The transverse-field Ising model on a polyhedron of 8 triangles and 2 quadrilaterals, at Γ = 0.5

With Pauli matrices on 8 sites, H = C − Γ Σ Xᵢ and C = Σ J ZᵢZⱼ over 16 bonds:
J = 2 on 1–2, 2–3, 2–7, 5–8, 6–8
J = 1 on 1–4, 3–4, 4–5, 4–6, 5–7, 6–7
J = −1 on 1–6, 2–4, 3–5, 5–6, 7–8
Bound the lowest energy E₀.

Bounds are rounded outwards (lower ones down, upper ones up), and the values g(b) are rounded down before they are summed. Errors come from the printed bounds.

C is least, −17, in 2 configurations, such as {1,3,5,6} down, which frustrates 2–7. So −17 − 8×0.5 = −21 ≤ E₀ ≤ −17. Give each site half of its bonds' energy, of size at most ½Σ|J|. Xᵢ anticommutes with that, so E₀ ≥ −2×√(0.5² + 2²) − 3×√(0.5² + 2.5²) − 2×√(0.5² + 3²) − √(0.5² + 3.5²) ≥ −21.390. That ignores frustration. Sharing out only 0.25C, and bounding the rest by C's minimum, E₀ ≥ −0.75×17 − 2×√(0.5² + 0.5²) − 3×√(0.5² + 0.625²) − 2×√(0.5² + 0.75²) − √(0.5² + 0.875²) ≥ −19.376.

No off-diagonal element is positive, so E₀ ≥ min Hψ/ψ over configurations, for any ψ > 0 (Barta). Take ψ = r^(C/2) with r = 0.65. If flipping site i raises C by 2bᵢ, then Hψ/ψ = Σ g(bᵢ) with g(b) = −b/2 − 0.5×0.65ᵇ, which is at least −3.525 at b = 7, −3.038 at 6, −2.559 at 5, −2.09 at 4, −1.638 at 3, −1.212 at 2, −0.825 at 1, −0.5 at 0, −0.27 at −1, −0.184 at −2, −0.321 at −3, −0.802 at −4, −1.81 at −5, −3.63 at −6, −6.7 at −7. The worst configuration at each value of C:
C | configurations | down spins of the worst | Hψ/ψ
−17 | 2 | {1,3,5,6} | 2g(6) + 2g(5) + 2g(4) + g(3) + g(1) ≥ −17.837
−15 | 2 | {1,3,5,6,7} | g(7) + g(5) + 4g(4) + g(3) + g(−1) ≥ −16.352
−13 | 2 | {2,4,5,6} | g(7) + 2g(5) + 4g(2) + g(1) ≥ −14.316
−11 | 8 | {1,2,3,5,6} | 2g(6) + 2g(5) + g(3) + 2g(0) + g(−3) ≥ −14.153
−9 | 14 | {1,5,6} | g(6) + g(5) + 2g(4) + g(3) + g(1) + g(−1) + g(−4) ≥ −13.312
−7 | 12 | {2,4,7} | g(5) + 2g(4) + g(3) + 2g(2) + g(−1) + g(−5) ≥ −12.881
−5 | 12 | {1,3,5} | 2g(4) + 2g(3) + g(2) + g(1) + g(−1) + g(−6) ≥ −13.393
−3 | 24 | {1,3,7} | g(7) + g(3) + 2g(2) + g(1) + 2g(−2) + g(−5) ≥ −10.59
−1 | 42 | {1,2,3,5,6,7} | 2g(4) + 2g(3) + 2g(0) + g(−5) + g(−7) ≥ −16.966
1 | 42 | {4,5,6} | g(5) + 2g(2) + g(1) + g(−1) + 2g(−2) + g(−7) ≥ −13.146
3 | 30 | {1,5} | 2g(2) + 2g(1) + 2g(−1) + g(−4) + g(−6) ≥ −9.046
5 | 32 | {4} | g(3) + 4g(0) + 2g(−3) + g(−7) ≥ −10.98
7 | 22 | {1,2,3,5,7} | g(2) + g(1) + g(0) + g(−1) + g(−2) + g(−3) + g(−4) + g(−7) ≥ −10.814
9 | 8 | {1,2,3,4,7} | g(1) + 2g(0) + g(−1) + 2g(−4) + 2g(−5) ≥ −7.319
11 | 4 | {1,2,3,7} | 2g(−1) + 4g(−2) + g(−5) + g(−7) ≥ −9.786
So Barta's bound is E₀ ≥ −17.837.

The eigenvector certifies −17.31492 ≤ E₀ ≤ −17.31491. It has mean X ≈ 0.15, and weight ≈ 0.93 on the 2 minima of C. Optimized Barta and Rayleigh bounds, with sizes counted after symmetry, and errors from that upper end relative to the 0.31491 that it gains below −17:
  log ψ ∝ C (1 parameter): −17.811 (158%) and −17.125 (60%)
  a weight per bond (10 parameters): −17.350 (11%) and −17.275 (13%)
  + ZᵢZⱼ at distance 2 (18 parameters): −17.3249 (3.2%) and −17.3066 (2.6%)
  + any function of each bᵢ (32 parameters, 0.2 s): −17.31525 (0.11%) and −17.31477 (0.044%)
Minimizing ⟨H⟩ subject only to ⟨O†O⟩ ≥ 0 needs no enumeration. It gives −17.893 (184%; 60 moments) with O spanned by 1 and single Paulis, −17.421 (34%; 145 moments) with bond ZZ too and −17.31513 (0.070%; 902 moments, 0.9 s) with all bond strings.

The two simple lower bounds at other fields, each retuned, with wC shared out among the sites and the rest bounded by C's minimum:
Γ | w | anticommutation ≥ | r | Barta ≥ | E₀ ≤
0.25 | 0.15 | −18.20 | 0.58 | −17.31 | −17.07
1 | 0.55 | −21.76 | 0.721 | −19.31 | −18.21
3 | 1 | −32.03 | 0.8534 | −29.65 | −27.45
10 | 1 | −82.80 | 0.9504 | −81.67 | −80.84